A one-dimensional cluster ABC with contact forces

The real line holds one particle A of mass 1, one particle B of mass 5 and a fixed centre C. H = Σpᵢ²/2mᵢ + Σgᵢⱼδ(xᵢ − xⱼ) over three pairs (ħ = 1), where g(AB) = −3, g(AC) = 2 and g(BC) = −3. Is ABC stable, and where is the bottom E of its spectrum?

Decimal bounds, including those on the margin of stability, are rounded outwards (lower ones down, upper ones up). Percentages come from the printed bounds.

A pair of reduced mass μ has the cusp exp(−κ|x|), with κ = −μg: κ(AB) = 3 × 5/6 = 5/2, κ(AC) = −2 × 1 = −2 and κ(BC) = 3 × 5 = 15. So AB is bound at −½ × 5/2 × 3 = −15/4 and BC is bound at −½ × 15 × 3 = −45/2.

Share each particle's kinetic energy equally among its attractive pairs (one for A, two for B), which then have reduced masses μ(AB) = 10/11 and μ(BC) = 10. Dropping the AC repulsion leaves E ≥ −Σμg²/2 = −540/11 ≥ −49.0910.

Barta: E is at least the least Hψ/ψ of any positive ψ. The product ψ of the three cusps cancels every δ, and decays in each gap at the rate a = Σκ of the pairs spanning it. With vᵢ = −∂ᵢ ln ψ/mᵢ, the three orderings up to reflection have
ordering | a | v | Hψ/ψ = −Σ½mv² | probability
ABC | 1/2, 13 | −1/2, −5/2, 0 | −1/8 − 125/8 = −63/4 | 35/62
ACB | 1/2, 35/2 | −1/2, 0, 7/2 | −1/8 − 245/8 = −123/4 | 13/31
BAC | 35/2, 13 | −7/2, 9/2, 0 | −245/8 − 81/8 = −163/4 | 1/62
The least value, in BAC, proves E ≥ −163/4 = −40.7500. The probabilities go as 1/Πa, and averaging gives E ≤ −2783/124 ≤ −22.4435.

The v need not be a gradient. Squaring ∂ᵢ + mᵢvᵢ proves E ≥ −max Σ½mv² whenever the separation speeds of two neighbours, before and after their exchange, add up to at least −2g: 6 for AB, −4 for AC and 6 for BC. The centre C keeps v = 0. The optimum rounds to this, with v reversed and negated in mirror images.
ordering | v | Σ½mv²
ABC | −1.89, −2.96, 0 | 23.69005
ACB | −0.93, 0, 3.04 | 23.53645
BAC | −2.14, 4.93, 0 | 23.60145
In ACB, for instance, AC has 0.93 − 4.93 = −4 with CAB and CB has 3.04 + 2.96 = 6 with ABC. Hence E ≥ −23.69005.

For an upper bound, let the rate in a gap depend freely on the two groups that it separates: a = 1 for A–BC, 16.1 for B–AC and 14.8 for C–AB.
ordering | probability, rounded to sum to 1 | v | Σ½mv² | contacts Σga
ABC | 0.5047 | −1, −2.76, 0 | 19.54 | −3 − 44.4 = −47.4
ACB | 0.4640 | −1, 0, 3.22 | 26.42 | 2 − 48.3 = −46.3
BAC | 0.0313 | −3.22, 1.3, 0 | 26.77 | −48.3 + 29.6 = −18.7
The unrounded entries give E ≤ −23.0289, and sums of 3, 8 and 24 such functions give −23.1260, −23.2352 and −23.2430 (0.65 s).

Against E ≤ −23.2430, relative gaps are 111% for shared kinetic energy, 75% for Barta and 1.6% for the unrounded v, whose bound is −23.6091 (9 ms). Dropping the AC repulsion lowers that to −26.862. Uncertified, the optimum's multipliers (and the trial state) give probability 0.482 (0.484) to ACB, 0.440 (0.478) to ABC and 0.078 (0.038) to BAC, while ⟨δ⟩ is 1.66 (1.24) for AB, 0.90 (0.99) for AC and 14.68 (14.91) for BC.

Thresholds are −45/2 for A + BC, −15/4 for C + AB and 0 for B + AC. So ABC is stable, by at least 0.7430 and at most 1.1091, against A + BC.